¹⁷N in the p1/2–s1/2–d5/2 shell model with a contact force, spin 1/2

¹⁷N is modelled as one proton and four neutrons outside an inert ¹²C core, in the finite basis of the orbits 0p1/2, 1s1/2 and 0d5/2 at ε = 0, 3.1 and 3.9 MeV. They interact only through the contact force −C b³ δ(r₁ − r₂), for oscillator orbitals of length b, with C = 50 MeV. Bound E, the lowest of the 35 levels with spin I = 1/2 and either parity.

Bounds are rounded outwards (lower ones down, upper ones up). Gaps come from the printed numbers, and each set of other percentages is rounded to sum to 100%, counting any unlisted rest.

Diagonal elements of the interaction V, in MeV:
p1/2–p1/2, J = 0, 1: −1.32, −1.32
p1/2–s1/2, J = 0, 1: −1.46, −0.97 (T = 0) and 0, −0.49 (T = 1)
p1/2–d5/2, J = 2, 3: −1.85, −1.06 (T = 0) and 0, −0.79 (T = 1)
s1/2–s1/2, J = 0, 1: −2.03, −2.03
s1/2–d5/2, J = 2, 3: −0.40, −0.99 (T = 0) and −0.60, 0 (T = 1)
d5/2–d5/2, J = 0…5: −2.50, −1.36, −0.57, −0.76, −0.24, −1.19
Between J = 0 pairs in p1/2, s1/2, d5/2, V ≈ [−1.32, −0.73, −1.60; −0.73, −2.03, −0.86; −1.60, −0.86, −2.50].

Average over all determinants of protons (p1/2)¹, neutrons (p1/2)² (s1/2)². Pair counts times means of the unrounded V, isospin 0 then 1, are 1.5·(−1.323) + 1.5·(−1.323) for p1/2–p1/2, 1·(−1.091) + 5·(−0.364) for p1/2–s1/2 and 1·(−2.034) for s1/2–s1/2. With Σε = 6.2, this centroid, taken without regard to spin, is −2.71.

H is the sum over 10 pairs of V + (ε₁ + ε₂)/4, whose lowest eigenvalues, with their (J, T), are at least −3.061 (0⁺, 1), −1.755 (1⁺, 0), −0.877 (2⁻, 0) and −0.681 (0⁻, 0). So E ≥ 10·(−3.061) ≥ −30.61. By Sasaki's bound one pair state holds at most (5 − 1)/2 = 2 pairs, so filling the multiplets gives E ≥ 6·(−3.061) + 4·(−1.755) ≥ −25.39.

Minimizing ⟨H⟩ over two-body density matrices that obey necessary conditions gives a lower bound. Coupled to good angular momentum, the matrix has 30 entries, with ⟨I²⟩ = 3/4 and ⟨T²⟩ ≥ 15/4. D, Q and G require ⟨O†O⟩ ≥ 0 for O = aa, a†a† and a†a, and T1 and T2 require ⟨O†O + OO†⟩ ≥ 0 for a†a†a† and a†a†a, in blocks labelled by the rank, parity and isospin of O. Where a row's optimum clearly violates a block not yet imposed, one is named. The last row gives up isospin averaging, to fix exactly Z = 1 valence proton.
conditions | blocks, largest size | E ≥ | gap | violated eigenvalue | time
D | 16, 3 | −23.149 | 1290% | G(1⁺, 0): −2.0 | 10 ms
DQ | 32, 3 | −22.579 | 1252% | G(1⁺, 0): −1.5 | 20 ms
DG | 36, 3 | −6.559 | 162% | T2(1/2⁺, 1/2): −0.18 | 30 ms
DQG | 52, 3 | −6.559 | 162% | T2(1/2⁺, 1/2): −0.18 | 40 ms
+T1 | 75, 8 | −6.532 | 160% | T2(1/2⁺, 1/2): −0.14 | 70 ms
+T2 | 102, 24 | −5.971 | 122% | – | 0.2 s
+sharp Z | 110, 48 | −4.203 | 1.6% | – | 1 s
From above, diagonalization in the better parity sector (156 states, 20 ms) gives −4.180. So −4.203 ≤ E ≤ −4.180 MeV, with the lower bound from the +sharp Z row, whose own certificate isn't printed. Gaps to that upper bound are shares of 1.470 MeV, the trial state's gain below the centroid.

In the trial state, the DQG certificate's squares make up its gap of 2.379 MeV (G 77%, D 23%). Of its 20 G blocks, these matter most. Listed, from unrounded values, are the lowest eigenvalue at the DQ optimum, the MeV lost if the block is dropped, its squares' value in the trial state, and the main transitions in its leading square.
block | eigenvalue | loss | value | transitions
(1⁺, 0) | −1.49 | 4.2 | 1.13 | 38% p1/2→p1/2, 36% s1/2→s1/2, 26% d5/2→d5/2
(2⁻, 0) | −0.44 | 1.5 | 0.13 | 97% d5/2→p1/2
(3⁻, 0) | −0.45 | 1.3 | 0.29 | 88% d5/2→p1/2, 12% p1/2→d5/2
(1⁻, 0) | −1.16 | 0.95 | 0.12 | 92% s1/2→p1/2, 8% p1/2→s1/2
(0⁻, 0) | −1.15 | 0.42 | 0.06 | 100% s1/2→p1/2
(3⁺, 0) | −0.36 | 0.33 | 0.01 | 80% d5/2→d5/2, 17% d5/2→s1/2
(2⁺, 0) | −0.37 | 0.11 | 0.02 | 84% d5/2→s1/2, 16% s1/2→d5/2

The orbits' occupations (uncertified), and the number of pairs in the fullest J = 0 isotriplet:
optimum | p1/2 | s1/2 | d5/2 | pairs
DQ | 2.05 | 1.22 | 1.73 | 8.14
DQG | 2.86 | 1.07 | 1.07 | 2.38
+T1 | 2.84 | 0.94 | 1.22 | 2.39
+T2 | 2.93 | 0.97 | 1.10 | 2.24
diagonalization | 2.83 | 1.15 | 1.02 | 1.57

The lowest level of each of these spins, with the same H, has these two lower bounds and upper bound:
I | DQG | +T2, proton number fixed exactly | E ≤
1/2 | −6.56 | −4.21 | −4.18
3/2 | −6.34 | −3.87 | −1.59
5/2 | −5.82 | −3.14 | −1.53
7/2 | −4.93 | −2.08 | −0.68
9/2 | −3.64 | −0.60 | −0.45
11/2 | −1.76 | 1.52 | 3.80
13/2 | 0.69 | 4.27 | 4.36
Above the I = 1/2 level, I = 3/2 lies at 0.31 to 2.62, I = 5/2 lies at 1.04 to 2.68 and I = 7/2 lies at 2.10 to 3.53 MeV, and I = 9/2, 11/2 and 13/2 lie above it too.